Finite-size gap criteria for a 5-state chain with a matrix-product ground state

On an infinite chain with the states |0⟩, |1⟩, |2⟩, |3⟩, |4⟩, Ω has amplitudes ⋯A(s₁)A(s₂)⋯, where
A(0) = [[0,0,0], [0,0,2], [−1,0,0]]
A(1) = [[0,0,0], [2,0,0], [0,−1,0]]
A(2) = [[1,0,0], [0,1,0], [0,0,0]]
A(3) = [[0,1,0], [0,0,0], [−2,0,0]]
A(4) = [[0,0,1], [0,0,0], [0,0,0]]
In H = Σhᵢ, each h projects 2 adjacent sites on the kernel of their density matrix in Ω. Bound the bulk gap Δ.

All bounds are rounded outwards (lower ones down, upper ones up). The percentage width comes from the printed bounds, as does the percentage after “at least”, which is rounded down.

The entries of A(s₁)A(s₂) give the 2-site states that occur in Ω:
(1,1): |22⟩ + 2|31⟩ − |40⟩ − 2|43⟩
(1,2): |23⟩ + |32⟩ − |41⟩
(1,3): |24⟩ + 2|30⟩
(2,1): −2|00⟩ − 4|03⟩ + 2|12⟩ + 2|21⟩
(2,2): −2|01⟩ + 2|13⟩ + |22⟩
(2,3): 2|14⟩ + 2|20⟩
(3,1): −|02⟩ − 2|11⟩ − 2|32⟩
(3,2): −|03⟩ − |12⟩ − 2|33⟩
(3,3): −|04⟩ − 2|10⟩ − 2|34⟩
They span 9 of 25 dimensions. Products of length 2 span all 3×3 matrices and 3 sites have exactly 9 zero-energy states. So on any longer stretch those differ only by their end indices, and Ω is the infinite chain's only one. The range of h is the orthogonal complement, spanned by these orthogonal vectors (squared norms in brackets):
φ₁ = |42⟩ (1)
φ₂ = |44⟩ (1)
φ₃ = |00⟩ + |21⟩ (2); φ₄ = |00⟩ + 2|12⟩ − |21⟩ − |33⟩ (7); φ₅ = 11|00⟩ − 14|03⟩ − 6|12⟩ − 11|21⟩ + 10|33⟩ (574)
φ₆ = |01⟩ + |13⟩ (2); φ₇ = |31⟩ + |43⟩ (2); φ₈ = |31⟩ + 4|40⟩ − |43⟩ (18); φ₉ = 9|01⟩ − 9|13⟩ + 36|22⟩ − 8|31⟩ + 4|40⟩ + 8|43⟩ (1602)
φ₁₀ = |23⟩ + |41⟩ (2); φ₁₁ = 2|02⟩ − |11⟩ (5); φ₁₂ = 4|02⟩ + 8|11⟩ + 5|23⟩ − 10|32⟩ − 5|41⟩ (230)
φ₁₃ = |10⟩ − |34⟩ (2); φ₁₄ = 4|04⟩ − |10⟩ − |34⟩ (18)
φ₁₅ = |14⟩ − |20⟩ (2)
φ₁₆ = 2|24⟩ − |30⟩ (5)

H² is H plus anticommutators, and only those of overlapping terms can be negative. Projectors obey {h₁,h₂} ≥ −c(h₁ + h₂), where c² is the largest eigenvalue x < 1 of h₁h₂. Its distinct blocks with such an x above 0:
On the 40 states connected to |000⟩ h₁ and h₂ have ranks 25 and 25; x = 0.882
On the 41 states connected to |001⟩ h₁ and h₂ have ranks 26 and 26; x = 0.787
On the 28 states connected to |002⟩ h₁ and h₂ have ranks 18 and 18; x = 0.790
On the 14 states connected to |014⟩ h₁ and h₂ have ranks 9 and 9; x = 0.568
So c ≤ 0.94: H² ≥ (1 − 2c)H has coefficient −0.88 and fails.

Finite-size criteria. Let εₘ be the least nonzero level of m consecutive terms. Here ε₃ ≥ 0.0912, so for weights wⱼ the translates of (Σwⱼhⱼ)² sum to at least ε₃(Σwⱼ)²H/3, by Cauchy–Schwarz. That sum counts the products of terms n apart with weight qₙ = Σwⱼwⱼ₊ₙ. Compared with q₁H², it lacks only products of commuting terms, which are ≥ 0, and h² = h bounds its excess.
Knabe's flat weights: w = (1, 1, 1), q = (3, 2, 1), so 2H² + H ≥ (3²/3)·0.0912H, which is empty unless ε₃ > 1/3.
Gosset and Mozgunov's j(m + 1 − j): w = (3, 4, 3), q = (34, 24, 9), so 24H² + 10H ≥ (10²/3)·0.0912H, which is empty unless ε₃ > 3/10.

The transfer map E(X) = ΣA(s)XA(s)ᵀ is [[1,1,1], [4,1,4], [5,1,0]] on X₁₁,X₂₂,X₃₃ and [[1,0,0], [−2,0,−2], [−2,0,0]] on X₁₂,X₂₃,X₃₁ (likewise transposed). From x⁴(x − 1)²(x − 5)(x² + 3x + 3) = 0 its top eigenvalue is λ = 5, with left eigenvector L = diag(8, 3, 4) and right R = diag(2, 5, 3). The next in modulus is 1.732e^(±0.83πi), so the correlation length is 0.943.

Upper bound. Superpose, with phases zˣ = e^(ikx), the states in which site x has B in place of A, where B(0) = e₁₁, B(1) = e₁₂ − 3e₃₁, B(2) = 2e₂₁, B(3) = 4e₁₁ + e₃₃, B(4) = 0 in matrix units eᵢⱼ. A term of H feels only the copies with B under it, and each φ with N ≠ 0 contributes:
φ | N = ⟨φ|BA + zAB⟩ | tr(N†LNR)/‖φ‖²
φ₃ | ze₁₂ − ze₃₁ | 24
φ₄ | (−2−z)e₁₂ + (−4+3z)e₃₁ | 400/7 − (32/7) cos k
φ₅ | (20−11z)e₁₂ − 28ze₂₃ + (−2−23z)e₃₁ | 16080/287 − (8432/287) cos k
φ₆ | 2ze₂₁ + (−3−z)e₃₂ | 112 + 60 cos k
φ₇ | ze₁₃ + (−1−2z)e₃₂ | 62 + 40 cos k
φ₈ | −ze₁₃ + (−1−2z)e₃₂ | 62/9 + (40/9) cos k
φ₉ | 8ze₁₃ + (72−54z)e₂₁ + (35+7z)e₃₂ | 37808/801 − (18428/801) cos k
φ₁₀ | ze₁₁ + 2e₂₂ | 38
φ₁₁ | −2ze₂₂ | 12
φ₁₂ | (−20+15z)e₁₁ + (10+16z)e₂₂ | 1534/23 − (480/23) cos k
φ₁₃ | −2e₁₃ + 2ze₂₁ | 60
φ₁₄ | −2e₁₃ − 2ze₂₁ | 20/3
φ₁₅ | −ze₁₁ − 3e₃₃ | 62
φ₁₆ | 4e₂₃ + (1+2z)e₃₁ | 184/5 + (32/5) cos k
The sum 647.42 + 33.017 cos k, over λ²tr(LR) = 1075, is the energy per site: 0.6330 at k = 0. Copies 0,1,2,3 sites apart overlap by 84/43, 384/1075, 264/5375, 0.00982, and the Fourier sum of all overlaps is the squared norm per site, 120/43. So Δ ≤ 0.227. The single mode Σₓe^(ikx)(Oₓ − ⟨O⟩)Ω with O = |3⟩⟨2| and k = 0 gives 0.533. Optimizing B on 1, 2, 3 sites (36, 180, 900 parameters, 6 s) gives Δ ≤ 0.212, 0.184, 0.181 at k = 0.

The lower bounds from each length follow, but no length makes a finite-size criterion positive. A semidefinite program also finds a γ for which H² − γH splits into positive m-term pieces and positive distant products, so Δ ≥ γ.
m | largest matrix | εₘ ≥ | unknowns in the program | γ | seconds
2 | 41 | 0.0607 | 29 | fails (≈ −0.49) | 0.04
3 | 208 | 0.0912 | 1888 | 0.0991 | 4

So 0.0991 ≤ Δ ≤ 0.181, a width of 45% of the upper bound. The level ε₃ ≤ 0.0913, with 40, 52, 8% of its energy on successive terms, lies at least 7.8% below Δ: the ends put it inside the bulk gap.

Multiplying A(4) by t and rebuilding h gives these brackets, from γ on 3 terms and B on 2 sites:
t | correlation length | Δ
1/3 | 1.15 | 0.00325 to 0.102
1/2 | 1.11 | 0.0402 to 0.126
1 | 0.943 | 0.0991 to 0.184
2 | 2.08 | 0 to 0.0612
3 | 3.38 | 0 to 0.0179